Effective mass along ∇x from the ground state's density, in an oblique lattice with plane group p2

In the infinite continuum, H = −∇² + (∇²√ρ)/√ρ has ground state √ρ, where

ρ = 1 − 0.15 C₁ − 0.5 C₂ + 0.25 C₃
C₁ = cos x
C₂ = cos(x − y)
C₃ = cos(x + y)

The coordinates are the phases of the reciprocal basis vectors, in which ∇² = ∂x² + 0.5∂x∂y + 1.25∂y². For small k along ∇x the lowest band is φ|k|². Bound φ = m/m*, which is also a mean-field condensate's superfluid fraction at this density.

Bounds are rounded outwards (lower ones down, upper ones up). Percentages come from the printed numbers.

For periodic u, the state √ρ exp(iκ(x + u)) has energy κ²J, where J = ⟨ρ|∇(x + u)|²⟩ is a mean over the cell. The best u is exact to order κ², so φ = min J. Subdividing the cell proves 0.23 ≤ ρ ≤ 1.77, so φ ≥ 0.23. By Cauchy–Schwarz, any conserved current also gives a lower bound. A uniform one gives φ ≥ 1/⟨1/ρ⟩ ≥ 0.79. At fixed x, ρ averages to 1 − 0.15 cos x, so the best u(x) gives the harmonic mean of that, φ ≤ 0.989.

Any u has a residual r = ∇·ρ∇(x + u), and correcting it would lower J by exactly ⟨r (−∇·ρ∇)⁻¹ r⟩. Replacing ρ there by its extremes puts the minimum between J − R/0.23 and J − R/1.77, where R = ⟨r (−∇²)⁻¹ r⟩. These ten waves are needed, with −∇²f = tf:

wave | t | mean square
f₁ = sin x | 1 | 1/2
f₂ = sin(x − y) | 1.75 | 1/2
f₃ = sin(x + y) | 2.75 | 1/2
f₄ = sin y | 1.25 | 1/2
f₅ = sin 2x | 4 | 1/2
f₆ = sin(2x − y) | 4.25 | 1/2
f₇ = sin 2y | 5 | 1/2
f₈ = sin(2x + y) | 6.25 | 1/2
f₉ = sin(2x − 2y) | 7 | 1/2
f₁₀ = sin(2x + 2y) | 11 | 1/2

∇x·∇C₁ = −f₁, ∇x·∇C₂ = −0.75 f₂ and ∇x·∇C₃ = −1.25 f₃. So u = 0 has r = 0.15 f₁ + 0.375 f₂ − 0.3125 f₃ and R = 0.15²×(1/2)/1 + 0.375²×(1/2)/1.75 + 0.3125²×(1/2)/2.75 ≈ 0.06918, giving 0.699 ≤ φ ≤ 0.961, which gains nothing from below. Next vary u in f₁, f₂ and f₃.

−∇·(C₁∇f₁) = f₅
−∇·(C₂∇f₁) = (1/8) f₄ + (7/8) f₆
−∇·(C₃∇f₁) = (1/8) f₄ + (9/8) f₈
−∇·(C₁∇f₂) = −(1/2) f₄ + (5/4) f₆
−∇·(C₂∇f₂) = (7/4) f₉
−∇·(C₃∇f₂) = (3/4) f₅ − f₇
−∇·(C₁∇f₃) = (3/4) f₄ + 2 f₈
−∇·(C₂∇f₃) = (5/4) f₅ + (3/2) f₇
−∇·(C₃∇f₃) = (11/4) f₁₀

With coefficients c₁, c₂ and c₃, J = 1 − 0.15 c₁ − 0.375 c₂ + 0.3125 c₃ + 0.5 c₁² + 0.875 c₂² + 1.375 c₃². Near its minimum, u = 0.15 f₁ + 0.21 f₂ − 0.11 f₃ has J ≈ 0.9309 and
r = 0.0075 f₂ − 0.01 f₃ − 0.0234375 f₄ − 0.085625 f₅ + 0.105 f₆ − 0.03 f₇ − 0.0751875 f₈ + 0.18375 f₉ + 0.075625 f₁₀.
Then R ≈ 0.00568 (its largest parts being 42% from f₉, 23% from f₆ and 16% from f₅), so 0.906 ≤ φ ≤ 0.928. The best u has the symmetry of ∇x·∇ρ, and all such waves up to a cutoff give:

symmetrized waves in u | J ≤ | φ ≥ | φ ≤ | width/(1 − φ) | time
4 with t ≤ 2.75 | 0.931 | 0.905 | 0.928 | 30% | 0.8 ms
9 with t ≤ 6.25 | 0.928 | 0.913 | 0.926 | 17% | 0.6 ms
20 with t ≤ 13.75 | 0.9238 | 0.9223 | 0.9236 | 1.7% | 0.8 ms
44 with t ≤ 30.25 | 0.923320 | 0.923268 | 0.923313 | 0.059% | 0.9 ms
98 with t ≤ 68 | 0.92330105 | 0.92330014 | 0.92330094 | 0.0010% | 1 ms

So 1.08307048 ≤ m*/m ≤ 1.08307143. Second order in ρ − 1 gives 1 − 0.06918, which is provably too high, by about 9.8% of 1 − φ. Along ∇y, φ lies in [0.9131, 0.9132], so that direction is heavier.

Changing the modulation gives:

ρ | second order | certified φ
1 − 0.075 C₁ − 0.25 C₂ + 0.125 C₃ | 0.9827 | [0.9823, 0.9824]
1 − 0.5 C₂ + 0.25 C₃ | 0.9421 | [0.9364, 0.9365]
1 − 0.15 C₁ + 0.25 C₃ | 0.9710 | [0.9699, 0.9700]
1 − 0.15 C₁ − 0.5 C₂ | 0.9486 | [0.9438, 0.9439]